The vertical singlet–triplet gap of nicotinic acid, by partitioning

Nicotinic acid, C₆H₅NO₂, has the SMILES OC(=O)c1cccnc1, whose order numbers its heavy atoms. It is held planar, with these (y, z) in Å: O1 (−0.97, −2.53), C2 (0.26, −1.95), O3 (1.28, −2.60), C4 (0.19, −0.46), C5 (−1.01, 0.25), C6 (−0.96, 1.64), C7 (0.29, 2.26), N8 (1.46, 1.59), C9 (1.39, 0.26), H on O1 (−0.81, −3.49). The other hydrogens lie on the outer bisectors, with C–H = 1.09 Å. Ĥ is the Coulomb Hamiltonian of 8 of its 10 valence π electrons (56 electrons in all are frozen) in 8 orbitals: π₂² π₃² π₄² π₅² of Hartree–Fock (RHF) in 6-31G, and the 4 virtual π combinations closest to the STO-3G space. Its rounded integrals define a finite-basis problem, not the continuum one. Energies are in mEh, with totals counted from E(RHF) = −434.116 Eh. The Fock levels are π₂ −559 (24% on N8), π₃ −498 (47% on O3), π₄ −402 (33% on C5), π₅ −371 (29% on C6), π₆ 134 (23% on C7), π₇ 190 (33% on C9), π₈ 270 (34% on C2) and π₉ 432 (22% on C4). Percentages are uncertified weights of orbitals on atoms and, below, of vectors in excitations i → a of the RHF determinant (only the largest are listed). The active orbitals are then relaxed to minimize the mean energy of the two states below (CASSCF), and keep their names.

Bound G = E(triplet) − E(singlet) between the lowest states of each spin in these orbitals (labels in Cs), from growing sets of perturbatively selected configurations. Bounds are rounded outwards. Widths are taken from the printed bounds; other table entries, intermediate steps and diagnostics use unrounded values.

As an exception, the bounds on G come from the printed bounds on the two energies. The Ritz bound U is rounded up.

Each set starts from the heaviest configuration in its spin's lowest state, as found by an untimed diagonalization. The kept configurations give a Ritz bound U, with residual r. Replacing Ĥ's block among the others by anything smaller gives a lower bound, as a small Schur complement. Two choices are a flat floor q, and a scaled diagonal U + κ(D − U), with D each configuration's mean energy. The best q and κ are found from that whole block, and proved by Cholesky factorizations. For small r, the scaled bound is usually about U − e₂/κ, where e₂ = Σr²/(D − U) is the second-order correction.

The singlet (1764 ¹A′ states) starts from RHF's occupations. Its largest second-order terms are 9.36 (π₄ π₅ → π₆ π₇), 7.81 (π₄² → π₇²) and 4.80 (π₅² → π₇²). With a residual norm of 263.13 and q = 93, the flat bound is 47.76 − √(45.24² + 263.13²) ≈ −219.3.
kept | ms | U | ‖r‖ | q | flat bound | e₂ | κ | scaled bound | state that limits κ
1 | 1500 | 2.6 | 263 | 93 | −219.3 | 78.3 | 0.17 | −193.5 | 21% π₅ → π₇
6 | 1800 | −18.9 | 237 | 95 | −209.8 | 54.4 | 0.20 | −175.8 | 21% π₅ → π₇
28 | 1600 | −57.6 | 178 | 106 | −192.9 | 27.2 | 0.27 | −147.3 | 20% π₅ → π₇
108 | 1500 | −83.5 | 105 | 362 | −114.3 | 6.71 | 0.50 | −99.1 | 3.6% π₃ π₄ π₅ → π₆ π₇²
312 | 1500 | −89.7 | 64.9 | 433 | −99.8 | 2.24 | 0.52 | −94.6 | 3.3% π₂² π₃ → π₆² π₇
794 | 2800 | −92.10 | 28.0 | 555 | −93.53 | 0.373 | 0.64 | −92.74 | 4.8% π₂² π₃ → π₇ π₈²
With 312 kept, the scaled bound is 2.1 under the uncertified −92.524, and the flat one 7.3. Plain U − e₂ is no bound: with 1 kept it gives −75.7, above that −92.524.

The triplet (2352 ³A′ states) starts from π₅ → π₆. Left outside is a state that is 48% π₄ → π₇, too low for a useful κ. With a residual norm of 264.15 and q = 74, the flat bound is 142.66 − √(68.66² + 264.15²) ≈ −130.3.
kept | ms | U | ‖r‖ | q | flat bound | e₂ | κ | scaled bound | state that limits κ
1 | 2400 | 211.4 | 264 | 74 | −130.3 | – | – | – | 48% π₄ → π₇
9 | 3600 | 161.8 | 266 | 182 | −109.1 | 94.4 | 0.05 | −99.3 | 17% π₂ → π₇
33 | 3600 | 111.5 | 214 | 218 | −78.2 | 46.6 | 0.25 | −27.0 | 45% π₃ → π₆
131 | 4100 | 76.9 | 162 | 253 | −54.3 | 20.8 | 0.37 | 13.1 | 22% π₃ → π₆
399 | 4300 | 55.9 | 97.7 | 353 | 7.6 | 6.06 | 0.48 | 40.6 | 28% π₃ π₄ → π₆ π₇
1061 | 6600 | 49.6 | 43.9 | 706 | 46.2 | 0.988 | 0.62 | 47.8 | 2.4% π₃ π₄² π₅ → π₆² π₇ π₉
With 399 kept, the scaled bound is 7.8 under the uncertified 48.440, and the flat one 41. Plain U − e₂ is no bound: with 9 kept it gives 67.4, above that 48.440. Ignoring the signs outside the kept 399, as Gershgorin's discs do, would cut κ from 0.48 to −1.26.

Row by row, with the better lower bound, G lies in [−132.9, 404.9], [−80.4, 337.6], [30.6, 258.8], [96.6, 176.0], [130.3, 150.5] and [139.90, 142.34]. The last is [3.806, 3.874] eV, with a width of 1.7% of the uncertified |G| = 141.0 mEh. In this space the singlet is lower, as row 3 is the first to show.